Stark shift of 4-silylpyridine at 60 kV/cm

Treat 4-silylpyridine (SMILES [SiH3]c1ccncc1) as a rigid rotor with principal axes a, b and c, ignoring nuclear spin. Its calculated dipole (B3LYP/def2-SVPD) is 1.72 D along the a axis. With no angular momentum about the field, a state is a function of the field's direction n = (x, y, z) in the frame (a, b, c). In GHz, with its rounded rotational constants, a coupling of 0.5034 per D·kV/cm and L = −i n×∇ on the unit sphere,

H = 5.64 L_x² + 1.47 L_y² + 1.18 L_z² − 52x.

Bound its lowest eigenvalue E, and how well 60 kV/cm orients the dipole. All claims are about this model, not about experiment.

Bounds, including derived ones and any figure marked "at least", are rounded outwards (lower ones down, upper ones up). Gaps and percentages come from the printed bounds.

The field term alone gives E ≥ −52. To use the kinetic energy, take Barta's bound E ≥ min Hψ/ψ with ψ = exp(k·n). The linear part of this local energy is (2.65k_x − 52)x, when k_y = k_z = 0, and the rest is −5.64(n×k)_x² − 1.47(n×k)_y² − 1.18(n×k)_z². Cancelling the linear part, with k ≈ (19.6, 0, 0), proves E ≥ −567, worse than before. The better choice k = (4, 0, 0) has

Hψ/ψ ≈ −41.4x − 18.88y² − 23.52z².

Add 23.521(x² + y² + z² − 1), which is zero, and complete the squares:

23.52(x − 0.8801)² + 4.641y² + 0.001z² − 41.7383.

Done in exact fractions, this gives E ≥ −41.739.

From above, k = (4.4, 0, 0) has |⟨n⟩| = coth 2|k| − 1/(2|k|) = 0.8863637, with |k| = 4.400000, and energy (0.8863637/4.400000)(1.325·4.4² − 52·4.4). Hence E ≤ −40.923.

For a convergent ladder, keep the spherical harmonics up to J, and within the rest replace the field term by its minimum, −52. That lowers H and leaves only shell J + 1 coupled; higher shells lie above 1.18(J + 2)(J + 3) − 52. At J = 0 the coupled levels solve E = −52²/[3(−49.35 − E)], the rest of shell 1 lies at −45.18 and −44.89, and the bound is the least of all these.

J | lower | Ritz (upper) | gap/|E| | time
0 | −64 | 0 | 156% | 4 ms
1 | −60 | −28 | 78% | 4 ms
2 | −53 | −37 | 39% | 6 ms
3 | −45.2 | −40.0 | 13% | 6 ms
4 | −41.33 | −40.79 | 1.3% | 7 ms
5 | −40.963 | −40.924 | 0.095% | 9 ms
6 | −40.9416 | −40.9393 | 0.0056% | 9 ms
7 | −40.940551 | −40.940457 | 0.00023% | 10 ms
8 | −40.940516 | −40.940512 | 9.8×10⁻⁶% | 20 ms

So the exponentials miss E by 2.0% from below and 0.043% from above, and the ladder passes them at J = 4 and J = 5. Second-order perturbation theory, −(52²/2.65)/3 = −340, is too low by at least 290. Harmonic libration about the field, with quanta 11.08 and 12.36, gives half their sum less 52, or −40.28, too high by at least 0.66.

E is concave in the field, and its slope against the relative field is −52⟨cos⟩, for the angle between dipole and field. At 59.4 and 60.6 kV/cm it is at least −40.47936 and −41.40198, against at most −40.94051 midway. So (−40.47936 + 40.94051)/0.01 ≤ 52⟨cos⟩ ≤ (−40.94051 + 41.40198)/0.01, and for 4-silylpyridine ⟨cos⟩ lies in [0.88682, 0.88745]. The next eigenvalue of this H, 2.65 above E without a field, lies in [−25.47743, −25.47736] by the last row's matrices, which is 15.4630 to 15.4632 above it.

Gaps and ratios use the printed bounds unless stated. Intermediate decimals and uncertified values are each rounded from full precision. The comparisons with E use the table's best bounds, which are tighter than the worked exponentials'.